Moment hierarchy for the transverse-field Ising ferromagnet on the pendant-spin trillium lattice, J = (−1, −1), h = 2

Spins 1/2 with Pauli matrices X, Y, Z sit on the infinite trillium lattice with one extra site hanging from every site. Its 3D cell has eight sites (A1 to A4, B1 to B4), and A2(0,0,−1) is A2 shifted by (0,0,−1) cells. Each cell's 16 bonds form two symmetry classes:
class 1, J₁ = −1: A1–A2, A1–A2(0,0,−1), A1–A3, A1–A3(0,1,0), A1–A4, A1–A4(1,0,0), A2–A3, A2–A3(1,0,0), A2–A4(1,0,1), A2–A4(1,−1,1), A3–A4(0,−1,0), A3–A4(0,−1,1) (making a connected net)
class 2, J₂ = −1: A1–B1, A2–B2, A3–B3, A4–B4 (to the pendant sites, making dimers)
H = Σ J ZᵢZⱼ − h Σ Xᵢ counts each bond once, with h = 2. Bound the ground-state energy per site, e.

Bounds and proved ranges are rounded outwards (lower ends down, upper ends up). Gaps and percentages come from the printed numbers.

Let z₁, z₂ be the means of ⟨ZZ⟩ over each class and x(A), x(B) those of ⟨X⟩ over each letter's sites. Then e = −1.5 z₁ − 0.5 z₂ − x(A) − x(B). Squares give a first bound. Products are symmetrized, so that anticommuting strings cancel, and a string outside H is bounded by ±1.
Call A1 site 0 and A2, A3, A4, A2(0,0,−1), A3(0,1,0), A4(1,0,0), B1 sites 1 to 7, with T₁ = Z₀Z₁+Z₀Z₂+Z₀Z₃+Z₀Z₄+Z₀Z₅+Z₀Z₆, T₂ = Z₀Z₇ and T₃ = X₀. For V = −1.88 + 0.27 T₁ + T₃,
  0 ≤ V² = 3.5344 − 1.0152 T₁ − 3.76 T₃ + 0.0729 T₁² + 0.54 T₁T₃ + T₃².
On average T₁ = 6z₁, T₃ = x(A), T₁² ≤ 30 + 6z₁, T₁T₃ = 0 and T₃² = 1, so −5.6538 z₁ − 3.76 x(A) ≥ −6.7214.
Call B1 site 0 and A1 site 1, with T₁ = Z₀Z₁ and T₂ = X₀. For V = −1.12 + 0.5 T₁ + T₂,
  0 ≤ V² = 1.2544 − 1.12 T₁ − 2.24 T₂ + 0.25 T₁² + T₁T₂ + T₂².
On average T₁ = z₂, T₂ = x(B), T₁² = 1, T₁T₂ = 0 and T₂² = 1, so −1.12 z₂ − 2.24 x(B) ≥ −2.5044.
Multiplying by 0.2653 and 25/56 and adding gives e ≥ −2.90123 + R, with the remainder R = −0.00005 z₁ − 0.00248 x(A) (rounded away from zero). Since z₁ ≤ 1 and x(A) ≤ 1, R ≥ −0.00253. So e ≥ −2.9038.

Any state bounds e from above. These repeat a unit along the given cell vectors, perhaps with commuting or disjoint gates on top, so that interval arithmetic can evaluate them on the infinite lattice.
optimized unit | repeated by | e ≤
eight unentangled spins | (1,0,0) (0,1,0) (0,0,1) | −2.7730
eight spins with 16 commuting gates exp(−iθSᶻSᶻ), one a bond, in local axes | (1,0,0) (0,1,0) (0,0,1) | −2.7763
one 16-site cluster | (1,0,0) (0,1,1) (0,1,−1) | −2.7759
one 16-site cluster joined by two 4-site gates | (1,0,0) (0,1,1) (0,1,−1) | −2.7762

The matrix ⟨P†Q⟩ over any list of operators is positive semidefinite in every state. A ground state averaged over symmetries keeps its energy, so entries can be equated under translations and 24 point operations, and many vanish or coincide by spin symmetries and time reversal. Optimizing over the remaining entries, or moments, is a semidefinite program, whose dual certificate is verified in interval arithmetic. Lists are centred on A1 and B1, with 1 included, and reach is the sum of an operator's sites' distances from the centre, in bonds. For example, with A1, A2, B1, A3 as sites 0 to 3, the matrix's real part includes
P \ Q | Z₀ | Z₁ | Z₂ | Z₃ | iY₀
Z₀ | 1 | z₁ | z₂ | z₁ | x(A)
Z₁ | z₁ | 1 | ⟨Z₁Z₂⟩ | z₁ | 0
Z₂ | z₂ | ⟨Z₁Z₂⟩ | 1 | ⟨Z₁Z₂⟩ | 0
Z₃ | z₁ | z₁ | ⟨Z₁Z₂⟩ | 1 | 0
iY₀ | x(A) | 0 | 0 | 0 | 1

rung | operators added (how many at each centre) | moments | e ≥ | relative gap to −2.7763 | uncertified z₁, z₂, x(A), x(B) | seconds
1 | X, Y, Z to reach 1 (24+6); H's own bond strings to reach 1 (7+1) | 27 | −2.8081 | 1.1% | 0.88, 0.43, 0.37, 0.90 | <0.1
2 | X, Y, Z to reach 3 (330+114); H's own bond strings to reach 3 (40+7) | 649 | −2.7910 | 0.53% | 0.89, 0.43, 0.34, 0.90 | 1
3 | other Pauli strings on bonds to reach 2 (80+8) | 1387 | −2.7779 | 0.058% | 0.90, 0.42, 0.32, 0.90 | 3
4 | H's own bond strings to reach 4 (67+10); other Pauli strings on bonds to reach 4 (536+80) | 4234 | −2.7770 | 0.025% | 0.90, 0.42, 0.32, 0.90 | 30

Starting from rung 3's −2.7779, each group of operators is either dropped or extended by one shell, and the extensions' gains were used to choose rung 4:
operators | e ≥ if dropped | next reach (how many) | moments | e ≥ if extended
X, Y, Z | −2.7821 | not run | – | –
H's own bond strings | −2.7780 | 4 (67+10) | 1514 | −2.7779
other Pauli strings on bonds | −2.7910 | 3 (320+56) | 3093 | −2.7771
Dropping other Pauli strings on bonds costs most, 0.0131 or 819% of that rung's gap. Of the extensions that were run, that of other Pauli strings on bonds gains most, 0.0008 or 50% of that rung's gap.

Rung 4 raises the −2.9038 worked out above to −2.7770, with a separate certificate that isn't printed. So −2.7770 ≤ e ≤ −2.7763. Quantum Monte Carlo on 1728 sites at temperature 1/10 gives an uncertified −2.7761 ± 0.0005, which is 0.0002 above the upper bound, but within its error of it. Minimizing and maximizing a mean under rung 3 and e ≤ −2.7763 bounds it too.
symmetry-averaged mean | rung 4, uncertified | best trial state | proved range
z₁ | 0.897 | 0.898 | 0.874 to 0.916
z₂ | 0.415 | 0.415 | 0.368 to 0.461
x(A) | 0.320 | 0.318 | not run
x(B) | 0.904 | 0.904 | 0.880 to 0.926
ZZ on A1–B2 (2 steps) | 0.404 | not run | 0.356 to 0.449
ZZ on A1–A2(−1,0,0) (2 steps) | 0.895 | not run | 0.871 to 0.915
ZZ on A1–B2(−1,0,0) (3 steps) | 0.403 | not run | 0.354 to 0.449
ZZ on A1–B2(0,1,0) (3 steps) | 0.403 | not run | not run
ZZ on A1–B2(1,0,0) (4 steps) | 0.403 | not run | not run

At other values of h, rung 3 and a state with commuting gates, its repeating unit and angles chosen afresh for each row, give these bounds, beside the rung's uncertified means:
h | e ≥ | e ≤ | relative gap | z₁ | z₂ | x(A) | x(B) | ZZ on A1–B2
0.5 | −2.0682 | −2.0681 | 0.0048% | 0.99 | 0.89 | 0.07 | 0.45 | 0.89
1 | −2.2450 | −2.2448 | 0.0089% | 0.98 | 0.70 | 0.15 | 0.71 | 0.69
1.5 | −2.4893 | −2.4886 | 0.028% | 0.94 | 0.53 | 0.24 | 0.84 | 0.53
2.5 | −3.1004 | −3.0973 | 0.10% | 0.83 | 0.33 | 0.41 | 0.94 | 0.31
3 | −3.4524 | −3.4471 | 0.15% | 0.75 | 0.27 | 0.50 | 0.96 | 0.24
4 | −4.2372 | −4.2259 | 0.27% | 0.53 | 0.18 | 0.69 | 0.98 | 0.13